Glauber dynamics of the Ising antiferromagnet in a field on the checkerboard lattice

Every site of the checkerboard lattice (each site has 4 axial bonds and 2 diagonal bonds) has a spin + or −. A configuration's weight has a factor 5/6 per axial bond with equal spins, 2/5 per diagonal bond with equal spins and 3 per +. At rate 1 each site is redrawn given the rest. Bound the generator's least nonzero decay rate Δ, for all large periodic systems whose sides are multiples of 6 cells.

All bounds and ranges are rounded outwards (lower limits down, upper ones up). The percentage width comes from the printed bounds.

Dobrushin's bound. A one-site difference between two coupled copies heals at rate 1. It spreads to a neighbour no faster than its influence, the total variation by which it changes that neighbour's law. So Δ ≥ 1 − Σ influence. Throughout, outside neighbours are treated as independent, even if shared or adjacent, which only adds cases. A site's law, as one neighbour (the partner) changes, with one row for each value of its odds:
other neighbours | odds +:− without the partner | P(+) if the partner is +, − | influence (decimals rounded up)
axial bond (largest only):
axial +++, diagonal ++ | 5:18 | 25/133, 1/4 | 33/532
axial +++, diagonal +− | 125:72 | 625/1057, 25/37 | 0.0844
axial ++−, diagonal ++ | 2:5 | 1/4, 12/37 | 11/148
axial ++−, diagonal +− | 5:2 | 25/37, 3/4 | 11/148
axial +−−, diagonal ++ | 72:125 | 12/37, 432/1057 | 0.0844
axial +−−, diagonal +− | 18:5 | 3/4, 108/133 | 33/532
axial −−−, diagonal ++ | 2592:3125 | 432/1057, 15552/31177 | 0.0902
axial −−−, diagonal +− | 648:125 | 108/133, 3888/4513 | 0.0495
diagonal bond (largest only):
axial ++++, diagonal + | 125:216 | 25/133, 625/1057 | 0.4034
axial ++++, diagonal − | 3125:864 | 625/1057, 15625/17353 | 0.3092
axial +++−, diagonal + | 5:6 | 1/4, 25/37 | 63/148
axial +++−, diagonal − | 125:24 | 25/37, 625/673 | 0.2531
axial ++−−, diagonal + | 6:5 | 12/37, 3/4 | 63/148
axial ++−−, diagonal − | 15:2 | 3/4, 75/79 | 63/316
axial +−−−, diagonal + | 216:125 | 432/1057, 108/133 | 0.4034
axial −−−−, diagonal + | 7776:3125 | 15552/31177, 3888/4513 | 0.3627
With the largest influences rounded up, 1 − (4·0.0902 + 2·63/148) is about −0.21, so it fails.

Pairs. Minus the generator is a sum H of projectors hₓ = 1 − (conditional average over site x), which commute unless adjacent, so H² ≥ H + Σ{h,h′} over bonds. Also {h,h′} ≥ −c(h + h′), with c the two sites' maximal correlation given the rest. The largest distinct values:
bond | their odds without each other | joint weights | c²
axial | 2592:3125, 2592:3125 | [[6718464,9720000], [9720000,9765625]] | 0.00812
diagonal | 5:6, 5:6 | [[25,75], [75,36]] | 4725²/(100·111·100·111) = 3969/21904
So the largest c on each bond equals the largest influence, and this gains nothing on Dobrushin.

Clusters. A semidefinite program shares the products in H² among the bonds and the connected sets of k sites, so that each set's Σb{h,h′} + Σah is ≥ 0 for every boundary. Then Δ ≥ 1 − Σa, summed over the sets that contain a site.
k | shapes | boundary cases | Δ ≥ (each a constant) | Δ ≥ (each a depends on the neighbours) | unknowns in the latter | seconds
2 | 2 | 133 | fails (≈ −0.21) | fails (≈ −0.0014) | 44 | 0.05
3 | 4 | 2394 | 0.149 | 0.257 | 274 | 5
Without the positive products of non-neighbours, k = 3 gives 0.256.

Upper bound. Δ ≤ ⟨H²⟩/⟨H⟩ for any test function. Take Σεₓuₓ, with u = 1, −1 on +, − and ε having phases in multiples of π/3 whose differences have mean cosine 0 on axial bonds and −1 on diagonal bonds (averaging over the pattern's symmetric images gives every such bond that mean). With dₓ = hₓuₓ, the ratio is 1 + 2Σ_bonds Re(ε*ε′)⟨dd′⟩/Σ_sites |ε|²⟨d²⟩. Each average lies between its extremes over all boundary conditions of a surrounding patch:
patch | ⟨d²⟩ | ⟨dd′⟩ axial | ⟨dd′⟩ diagonal | Δ ≤
10 sites (0.02 s) | 0.508 to 0.846 | 0.0242 to 0.0609 | 0.174 to 0.309 | 0.589
14 sites (0.04 s) | 0.546 to 0.809 | 0.0245 to 0.0601 | 0.176 to 0.308 | 0.565
20 sites (0.7 s) | 0.571 to 0.77 | 0.0288 to 0.0578 | 0.183 to 0.288 | 0.525
Per cell, the last is 1 + (−4·0.183)/(2·0.77). So 0.257 ≤ Δ ≤ 0.525, a width of 51% of the upper bound.